Rotational levels of ²³Na¹²¹Sb up to J = 80

For the ³Σ⁻ state of ²³Na¹²¹Sb, with electron spin ignored, let ρ = r/(2.925 Å) > 0 be the scaled bond length and z = 1 − 1/ρ. At rotational quantum number J, in cm⁻¹,

H_J = 0.102(−d²/dρ² + J(J + 1)/ρ²) + V, V = 101200z² − 86000z³ − 129000z⁴ − 195000z⁵ + 3700000z⁶.

The constant B = 0.102 belongs to the reduced mass 19.317 u. V was fitted to B3LYP/def2-TZVPP energies from 2.60 to 3.43 Å (rms error 0.7 cm⁻¹ about its unrounded minimum) and made to keep a single well outside that range; the rounded numbers define H_J.

Bound the lowest eigenvalue E(J) for J ≤ 80, and the rotational constant B₀ = 0.102⟨1/ρ²⟩ of the J = 0 state. All claims are about this model, not about experiment.

Bounds, including the coefficients of linear ones, the range of B₀'s percentage change and any figure marked "at least", are rounded outwards (lower ones down, upper ones up). Gaps and percentages come from the printed numbers.

By Sturm's theorem V ≥ 82570z² for all z < 1. The right side is Kratzer's potential, 82570/ρ² − 165140/ρ + 82570. Its 1/ρ² term joins the centrifugal one, leaving a Coulomb problem at any J. With g = 82570/0.102 = 809509.804 and n = ½ + √(g + (J + ½)²),

E(J) ≥ 82570·(1 − g/n²).

At J = 0, n = 900.227767 and E ≥ 91.7; at J = 80, n = 903.821678 and E ≥ 746.3. The curve 82800(z − 0.0004)² − 1, also under V and with its own g = 811764.706, gives a lower bound β on the next level when n is raised by 1.

Trial functions ρ^p exp(−bρ) have rational moments. For J = 0 take p = 994.64 and b = 993, so that (1989.28 − k)⟨zᵏ⁺¹⟩ = (3.28 − 2k)⟨zᵏ⟩ + k⟨zᵏ⁻¹⟩ and ⟨z⟩ = 0.00165, ⟨z²⟩ = 0.000504009, ⟨z³⟩ = 1.477×10⁻⁶, ⟨z⁴⟩ = 7.59×10⁻⁷, ⟨z⁵⟩ = 1.17×10⁻⁹ and ⟨z⁶⟩ = 1.91×10⁻⁹. The kinetic energy is 0.102·993²/1988.28 = 50.5849 and ⟨V⟩ = 51.0057 − 0.1270 − 0.0979 − 0.0002 + 0.0071. The sum ε, rounded up below, is an upper bound, and with the variance σ² Temple's lower bound is ε − σ²/(β − ε).

J | Kratzer's bound | p | b | ε | σ² | β | Temple's bound
0 | 91.7 | 994.64 | 993 | 101.373 | 5.74 | 273.8 | 101.339
20 | 134.4 | 994.1 | 992 | 144.075 | 5.79 | 316.3 | 144.041
40 | 258.3 | 993.3 | 990 | 267.908 | 5.80 | 439.7 | 267.873
60 | 462.7 | 991.3 | 986 | 472.270 | 5.89 | 643.3 | 472.234
80 | 746.3 | 988.1 | 980 | 756.163 | 6.06 | 925.7 | 756.126

At J = 80 the gap between the bounds, relative to the rotational energy 654.8, is 1.5% with Kratzer's curve (200 ms) and 0.0057% with Temple's (60 ms, given β). Mixing in the powers ρ^(p−2) to ρ^(p+2) gives [756.151933, 756.151940], or 1.1×10⁻⁶% (4 ms, given β, p and b), and with ρ^(p−4) to ρ^(p+4) the gap is 1.5×10⁻⁷% (5 ms). Those nine functions give 101.363017 ≤ E(0) ≤ 101.363018, 144.065024 ≤ E(20) ≤ 144.065025, 267.898114 ≤ E(40) ≤ 267.898115, 472.259465 ≤ E(60) ≤ 472.259466 and 756.151938 ≤ E(80) ≤ 756.151939.

H_J is linear in λ = J(J + 1), so E is a minimum of linear functions and concave in λ. It lies above the chord from λ = 0 to 6480, and below the line given by the J = 0 trial function, whose ⟨1/ρ²⟩ is 1986²/(1989.28·1988.28). For all 81 values of J at once,

101.363 + 0.101047λ ≤ E(J) ≤ 101.373 + 0.101716λ.

At J = 40 (λ = 1640) this reads 267.08008 ≤ E ≤ 268.18724. The chord loses 0.82 there, against 9.6 for Kratzer's curve.

B₀ is the slope at λ = 0, so it lies between the slopes of the chords on either side. The operator is just as well defined for the unphysical λ = ±¼. Thirteen functions give E ≥ 101.3375888976 at λ = −¼, E ≤ 101.3630175822 at 0 and E ≥ 101.3884462538 at ¼, so 0.101714686 ≤ B₀ ≤ 0.101714739. Zero-point motion thus changes the rotational constant of ²³Na¹²¹Sb by −0.2798% to −0.2796%. Dunham's first-order estimate, with ω = 2√(0.102·101200) and a₁ = −86000/101200 − 2, is B + 3B²(1 + a₁)/ω = 0.10171586, too high by at least 1.1×10⁻⁶.

Concavity also makes the rigid rotor E(0) + B₀λ an upper bound. Its certified excess, beside the usual centrifugal estimate (0.102²/101200)λ², is:

J | excess | estimate
20 | [0.018160, 0.018185] | 0.0181350
40 | [0.276987, 0.277076] | 0.276508
60 | [1.37930, 1.37950] | 1.37715
80 | [4.32224, 4.32259] | 4.31688

At J = 80 the estimate is too low by at least 0.0053.

Gaps and ratios use the printed bounds unless stated. Intermediate decimals and uncertified values are each rounded from full precision.